Barta bounds for the 1sσ level of OB¹²⁺ at R = 0.15

An electron in ℝ³ has H = −½Δ − 8/r_A − 5/r_B in atomic units, with A and B fixed 0.15 apart. With ξ = (r_A+r_B)/0.15 and η = (r_B−r_A)/0.15, 1sσ is f(ξ)g(η), where f has no node and g has no node. We enclose its energy E without any integral.

Bounds are rounded outwards (lower ones down, upper ones up). Gaps come from the printed bounds.

The atomic ψ = exp(−8r_A) has Hψ/ψ = −32 − 5/r_B, which has no floor. With both cusps, exp(−8r_A − 5r_B) has Hψ/ψ = −89/2 − 40cos θ, where AB subtends θ at the electron, so −169/2 ≤ E ≤ −9/2.

For E = −(800/9)p², 2r_Ar_B(H−E) acts on fg as the sum of
X = −(ξ²−1)∂² − 2ξ∂ + p²(ξ²−1) − 1.95ξ and Y = −(1−η²)∂² + 2η∂ + p²(1−η²) − 0.45η.
X's lowest eigenvalue α and Y's lowest β grow with p and cancel at 1sσ, so α + β ≥ 0 at some p proves E ≥ −(800/9)p². By Barta's inequality they lie within the ranges of Xf/f and Yg/g for positive trial functions.

From below, take p = 0.85, t = (ξ−1)/(ξ+1) in [0,1), and f = (ξ+1)^(0.148) e^(−0.85ξ)h(t). Then Xf/f has the term (1.7×1.148 − 1.95)ξ ≥ 0.0016, and the rest is −0.3996 − 0.0219t − [t(1−t)²h″ + (1 − 5.104t + 0.704t²)h′]/h. Put h = exp(∫v dt) with v = 0.005. That makes the rest
−0.4046 + 0.0036t − 0.0035t² − (3×10⁻⁵)t³,
whose turning and end values are −0.4046 at t = 0, −0.4037 at 0.51 and −0.4045 at 1. Adding the ξ term's 0.0016, α ≥ −0.403.
Put g = exp(∫v dη) with v = 0.244 + 0.224η. Then Yg/g = 0.7225 − 0.45η − 0.7225η² − (1−η²)(0.2835 + 0.1093η + 0.0502η²) + 2η(0.244 + 0.224η)
= 0.4390 − 0.0713η − 0.0411η² + 0.1093η³ + 0.0502η⁴,
whose turning and end values are 0.4100 at η = −1, 0.4552 at −0.40, 0.4098 at 0.51 and 0.4860 at 1. So β ≥ 0.409, α + β ≥ 0.006, and E ≥ −(800/9)(0.85)² ≥ −64.3. Here and below, coefficients are shown rounded, but each step and value uses the exact ones.

From above, take p = 0.83, and f = (ξ+1)^(0.17) e^(−0.83ξ)h(t). Then Xf/f has the term (1.66×1.17 − 1.95)ξ ≤ −0.0078, and the rest is −0.452 − 0.029t − [t(1−t)²h″ + (1 − 4.98t + 0.66t²)h′]/h. Put h = exp(∫v dt) with v = 0.01. That makes the rest
−0.462 + 0.021t − 0.006t² − 0.0001t³,
which runs from −0.462 at t = 0 to −0.448 at 1. Adding the ξ term's −0.0078, α ≤ −0.45.
Put g = exp(∫v dη) with v = 0.25 + 0.19η. Then Yg/g = 0.689 − 0.45η − 0.689η² − (1−η²)(0.253 + 0.095η + 0.036η²) + 2η(0.25 + 0.19η)
= 0.436 − 0.045η − 0.093η² + 0.095η³ + 0.036η⁴,
whose turning and end values are 0.330 at η = −1, 0.441 at −0.19, 0.401 at 0.66 and 0.430 at 1. So β ≤ 0.45, α + β ≤ 0, and E ≤ −(800/9)(0.83)² ≤ −61.2.

At p = 0.85, α's floor −0.403 becomes −0.420 without the coefficient 0.005. At p = 0.85, β's floor 0.409 becomes −0.01 without the coefficient 0.244 and −0.04 without the coefficient 0.224. Without (ξ+1)^(0.148), Xf/f would fall like −0.25ξ and give no bound.

Tuning p and the polynomials in the two exponents, of the listed degrees in t and η, gives these bounds on E. It starts from a fit to the finite-difference results below. The slack is how far the floors lie under α and β at the true p.
degrees | lower | upper | gap/(−E) | slack under α, β | time
0, 0 | −116 | −52 | 101% | 0.02, 0.9 | 4 ms
0, 1 | −84.6 | −57.6 | 43% | 0.02, 0.4 | 40 ms
1, 2 | −64.0 | −62.2 | 2.9% | 0.0005, 0.02 | 80 ms
1, 3 | −63.23 | −62.99 | 0.38% | 0.0005, 0.003 | 60 ms
2, 4 | −63.147 | −63.092 | 0.087% | 2×10⁻⁵, 0.0008 | 70 ms
3, 6 | −63.1199 | −63.1185 | 0.0022% | 1×10⁻⁶, 2×10⁻⁵ | 0.1 s
4, 8 | −63.119204 | −63.119176 | 4.4×10⁻⁵% | <10⁻⁶, <10⁻⁶ | 0.1 s

Finite differences, uncertified, give E ≈ −63.1192 and α = −β ≈ −0.4268. At degree 2, the best Yg/g touches its floor at −1.00 (weight 0.20) and 0.51 (weight 0.80), the weights being the Lagrange multipliers of the search for the highest floor. As a distribution these have ⟨η⟩ = 0.21 and ⟨η²⟩ = 0.41, against the true 0.17 and 0.36.